Random pinning in a harmonic fishbone chain: the zero-point energy

Atoms of mass 1 on the infinite fishbone chain (a backbone of A sites, each with two B sites hanging from it) have one displacement x each. An A site (1/3 of all) has 2 backbone bonds and 2 side bonds, and a B site has 1 side bond. A bond costs ½K(x_i − x_j)², with K = 2 (backbone) and 1 (side), and each site has a tether 4x². Independently, with probability 1/3, each tether has its stiffness multiplied by 4.
Bound the quantum ground-state energy per atom, e, with ħ = 1.

Bounds and ranges, including those in percent, are rounded outwards (lower ends down, upper ends up). Gaps and other percentages come from the printed bounds.

Let ξ = 1 or 4 be the factor on a tether's stiffness, so that ξ_k = ⟨ξᵏ⟩ = 2, 6, 22, 86. With D the force-constant matrix in mass-weighted coordinates, e = ½ tr √D per atom. This is 1.618087 to 1.618088 if every ξ = 1, and 2.941146 to 2.941147 if every ξ = 4. It is jointly concave in the ξ's and, as a trace norm, jointly convex in their square roots. By Jensen's inequality, the uniform crystal with ξ = 2 gives e ≤ 2.154, and that with ξ = 16/9 = ⟨√ξ⟩² gives e ≥ 2.047. Raising one ξ lowers D^(−1/2), and with it the slope of e in any other, so e is also concave in the probability. Two pure domains thus give e ≥ 2/3 × 1.618087 + 1/3 × 2.941146 ≥ 2.059.

At most μ₀ = 1 mode per atom can have ω > 0. The moments μ_k = tr Dᵏ per atom are sums over closed walks on the atoms. Staying has the weight (6 + 8ξ)/m on A and (1 + 8ξ)/m on B, and stepping along a bond −K/m. Using one tether j times brings a factor ξ_j:
μ₁ = 8/3 + 8ξ₁ = 56/3
μ₂ = 50/3 + (128/3)ξ₁ + 64ξ₂ = 486
μ₃ = 404/3 + 400ξ₁ + 512ξ₂ + 512ξ₃ = 45812/3
μ₄ = 3538/3 + (12928/3)ξ₁ + 5888ξ₂ + 512ξ₁² + (16384/3)ξ₃ + 4096ξ₄ = 1558738/3

Now 2e sums ω over the modes, and μ_k sums ω²ᵏ. By Hölder's inequality, e ≤ ½√(μ₀μ₁) ≤ 2.1603 and e ≥ ½√(μ₁³/μ₂) ≥ 1.8291. Polynomials that are nonnegative for ω ≥ 0 and have no odd power beyond ω, summed over the modes, do better:
(ω − 3)²(ω − 6)²(ω² + 18ω + 99) = ω⁶ − 108ω⁴ + 6075ω² − 26244ω + 32076 ≥ 0, so 52488e ≤ 32076μ₀ + 6075μ₁ − 108μ₂ + μ₃, or e ≤ 2.0626.
ω(ω − 3)²(ω − 6)²(11ω³ + 198ω² + 1251ω + 2916) = 11ω⁸ − 1026ω⁶ + 33291ω⁴ − 539460ω² + 944784ω ≥ 0, so 1889568e ≥ 539460μ₁ − 33291μ₂ + 1026μ₃ − 11μ₄, or e ≥ 2.0337.

Such polynomials with n double roots need the moments up to μ_2n, and the best roots are Gauss nodes. The moments are exact, from an expansion in the fluctuations of ξ with the listed number of terms.
n | μ_2n/μ_(2n−1) | terms | e ≥ | e ≤ | gap/upper bound | seconds from n − 1 to n
2 | 34.0 | 28 | 2.0431 | 2.0619 | 0.91% | 0.003
3 | 35.8 | 77 | 2.0567 | 2.0599 | 0.16% | 0.003
4 | 36.5 | 190 | 2.059420 | 2.059539 | 0.0058% | 0.004
5 | 37.0 | 442 | 2.059507 | 2.059533 | 0.0013% | 0.006
6 | 37.5 | 991 | 2.059529 | 2.059531 | 0.000097% | 0.007
In all, 2.059529 ≤ e ≤ 2.059531.

The random mixture lies 0.020% to 0.021% above two pure domains. At other probabilities, with n = 15:
probability | μ₁ | μ₂ | e ≥ | e ≤ | excess over domains
0.1 | 196/15 | 3482/15 | 1.750565 | 1.750566 | 0.009% to 0.010%
0.25 | 50/3 | 1186/3 | 1.949210 | 1.949211 | 0.018% to 0.019%
0.5 | 68/3 | 2002/3 | 2.280091 | 2.280092 | 0.020% to 0.021%
0.75 | 86/3 | 2818/3 | 2.610735 | 2.610736 | 0.013% to 0.014%
0.9 | 484/15 | 16538/15 | 2.809009 | 2.809010 | 0.005% to 0.007%